A sum of squares for a Heisenberg magnet on an infinite orthogonal-dimer chain

Site i has spin sᵢ and spin vector Sᵢ (ħ = 1). H is the sum of h over all shifts of the site numbers by multiples of 4. Enclose the ground-state energy per cell, e₀, for
  h = S₁·S₂ + S₁·S₃ + S₂·S₃ + S₂·S₄ + S₃·S₄ + S₄·S₅, with all spins 1/2

Bounds are rounded outwards (lower ones down, upper ones up). Percentages come from the rounded numbers as printed.

The aim is to write the energy as a constant plus squares A†A, whose means cannot be negative. Write [i j] for 4Sᵢ·Sⱼ. For spins ½, [i j]² = 3 − 2[i j] and [i j][j k] + [j k][i j] = 2[i k]. H is unchanged by shifts. Average the ground state over them, and write ≃ between operators that then have equal means. Let K = 4h = [1 2] + [1 3] + [2 3] + [2 4] + [3 4] + [4 5], and take
  A₁ = 3 + [2 3] + [2 4] + [3 4]
    A₁² = 18 + 6[2 3] + 6[2 4] + 6[3 4]
  A₂ = 8 + [4 5] + 2[5 6] + 2[5 7]
    A₂² = 91 + 14[4 5] + 24[5 6] + 24[5 7] + 4[4 6] + 4[4 7] + 8[6 7] ≃ 91 + 14[4 5] + 24[1 2] + 24[1 3] + 4[4 6] + 4[4 7] + 8[2 3]
  A₃ = 1 − [4 6]
    A₃² = 4 − 4[4 6]
  A₄ = 6 + [2 4] + [3 4] + [4 5]
    A₄² = 45 + 10[2 4] + 10[3 4] + 10[4 5] + 2[2 3] + 2[2 5] + 2[3 5]
Let W = 7A₁² + 3A₂² + 3A₃² + 3A₄², and compare it with the energy term by term:
operator | coefficient in W | in 72K
[1 2] | 3·24 = 72 | 72
[1 3] | 3·24 = 72 | 72
[2 3] | 7·6 + 3·8 + 3·2 = 72 | 72
[2 4] | 7·6 + 3·10 = 72 | 72
[3 4] | 7·6 + 3·10 = 72 | 72
[4 5] | 3·14 + 3·10 = 72 | 72
[4 6] | 3·4 + 3·(−4) = 0 | 0
[4 7] | 3·4 = 12 | 0
[2 5] | 3·2 = 6 | 0
[3 5] | 3·2 = 6 | 0
1 | 7·18 + 3·91 + 3·4 + 3·45 = 546 | 0
So 72K ≃ W − 546 − 12[4 7] − 6[2 5] − 6[3 5]. As ⟨W⟩ ≥ 0 and each bracket is −3 or 1, 4e₀ ≥ (−546 − 12 − 6 − 6)/72 = −95/12 ≥ −7.9167.

For an upper bound, take the state, repeated every four sites, with
  S₂ + S₃ (spin 1) and S₁ + S₄ (spin 1) coupled to spin 0, with scalar product −2
In a group of sites at its largest spin p, Sᵢ acts as sᵢ/p times the group's spin, and an inner bond gives sᵢsⱼ. A bond between separate factors of the state gives ⟨Sᵢᶻ⟩⟨Sⱼᶻ⟩. This gives ⟨h⟩ = −1/2 − 1/2 + 1/4 − 1/2 − 1/2 = −7/4 = −1.75.

Hence −1.9792 ≤ e₀ ≤ −1.75, a gap of 13% of the trial energy's depth below the spectrum's mean (at 0). A ring of 12 sites gives −1.836 (uncertified).